Two-mode Dicke model of 10 + 20 qubits

Qubits with Pauli matrices X, Y, Z form groups of N = 10 and 20, and Σₛ sums over group s. They couple to two untruncated modes through q = a + a†, q′ = b + b† and yₛ = ΣₛXᵢ/√Nₛ. In units of a's quantum,
H = a†a + 4b†b + 0.125Σ₁Zᵢ + 0.75Σ₂Zᵢ + 0.4qy₁ + 0.5qy₂ + 0.25q′y₂.
Enclose the ground energy E over all spin sectors, and ⟨q²⟩.

Bounds are rounded outwards (lower ones down, upper ones up), and product states' energies are rounded up. Gaps come from the printed numbers.

With |A|² = A†A, a†a = |a − a†|²/4 + q²/4 − 1/2, so the commuting coordinates x = (q, q′, y₁, y₂) have the potential xᵀKx/4, with K = [1, 0, 0.8, 1; 0, 4, 0, 0.5; 0.8, 0, 0, 0; 1, 0.5, 0, 0]. The qubits' splittings are Δ = 0.25, 1.5. If each group were an oscillator (Holstein–Primakoff), the squared frequencies would be the eigenvalues of diag(1, 4, 0.25, 1.5)(K + diag(0, 0, 0.25, 1.5)), so z⁴ − 19.3125z³ + 52.293125z² − 10.783125z − 4.86375 = 0 and z ≈ −0.213, 0.483, 2.93, 16.1. A negative root means that ⟨X⟩ = 0 is unstable at large N, so there is no estimate. A product state with ⟨X⟩ = 0.983, 0.634, and each mode in its best Gaussian state, gives E ≤ −19.0364. Ritz's method on 18480 permutation-symmetric states about it gives E ≤ −19.1044, a gain of C ≈ 0.0680.

From below, subtract |A|²/4 for one operator A on each mode and each qubit, as if the ground state were a Gaussian in x.
For a: A = (a − a†) + 0.9032q − 0.0072q′ + 1.079y₁ + 0.5069y₂. Its commutator leaves (0.9032 − 1)/2 = −0.0484.
For b: A = 2(b − b†) − 0.0144q + 1.9982q′ + 0.0216y₁ + 0.1986y₂. Its commutator leaves (3.9964 − 4)/2 = −0.0018.
For a qubit of group 1: A = −icY + 1.1672(X − y₁/√10) + (0.0561q + 0.0006q′ + 0.1249y₁ − 0.0266y₂)/√10. Its own X has the weight 1.1672 + (0.1249 − 1.1672)/10 = 1.06297, so c = 0.25/1.06297 ≈ 0.23519 makes the commutator supply 0.125Z. In the sum over the group, Σ(X − y/√N)² = N − y² and its cross terms cancel, so the group costs 10(c² + 1.1672²)/4 ≤ 3.5442.
For a qubit of group 2: A = −icY + 1.3962(X − y₂/√20) + (0.4252q + 0.0831q′ − 0.4263y₁ + 1.2853y₂)/√20. Its own X has the weight 1.3962 + (1.2853 − 1.3962)/20 = 1.390655, so c = 1.5/1.390655 ≈ 1.07863, and the cost is 20(c² + 1.3962²)/4 ≤ 15.5641.
Let W's rows be the linear forms in x that end each A. What is left of K is
K + diag(0, 0, 1.1672², 1.3962²) − WᵀW = [0.00008015, −0.00009066, 0.00001411, 0.00001046; −0.00009066, 0.00023895, −0.00004173, 0.00001469; 0.00001411, −0.00004173, 0.00031658, 0.00001087; 0.00001046, 0.00001469, 0.00001087, 0.00028122].
That is positive semidefinite, with the nonzero pivots 8.0e-5, 1.4e-4, 3.1e-4, 2.7e-4, so E ≥ −0.0484 − 0.0018 − 3.5442 − 15.5641 = −19.1585.

With more digits, and with parts of W left out:
restriction | lower bound | gap/C | time
no x in the modes' A (adiabatic) | −21.537 | 36 | 20 ms
W diagonal | −20.760 | 24 | 20 ms
no q or q′ in the qubits' A | −19.255 | 2.2 | 20 ms
no y in the modes' A | −19.559 | 6.7 | 20 ms
no restriction | −19.1567 | 0.77 | 20 ms

Re-optimized squares give H + 0.01q² ≥ −18.8814 and H − 0.01q² ≥ −19.466. Subtracting E ≤ −19.1044 and dividing shows 22.3 ≤ ⟨q²⟩ ≤ 36.16 in the ground state, where a's vacuum has 1.

With one thing changed, and C taken afresh in each row:
change | product state's ⟨X⟩ | its energy | oscillator estimate | E | gap/C
mode–qubit couplings × 0.25 | 0, 0 | −16.2500000 | −16.2657985 | [−16.2657503, −16.2657448] | 3.5e-4
× 0.5 | 0, 0 | −16.25000 | −16.33267 | [−16.32910, −16.32847] | 0.0080
× 0.75 | 0.898, 0.294 | −16.711 | unstable | [−16.835, −16.793] | 0.51
× 1.5 | 0.998, 0.918 | −31.347 | unstable | [−31.437, −31.370] | 2.9
× 2 | 0.999, 0.974 | −52.0177 | unstable | [−52.0797, −52.0275] | 5.3
each N × 4 | 0.983, 0.634 | −76.145 | unstable | [−76.264, −76.212] | 0.78
each N × 20 | 0.983, 0.634 | −380.728 | unstable | [−380.847, −380.795] | 0.78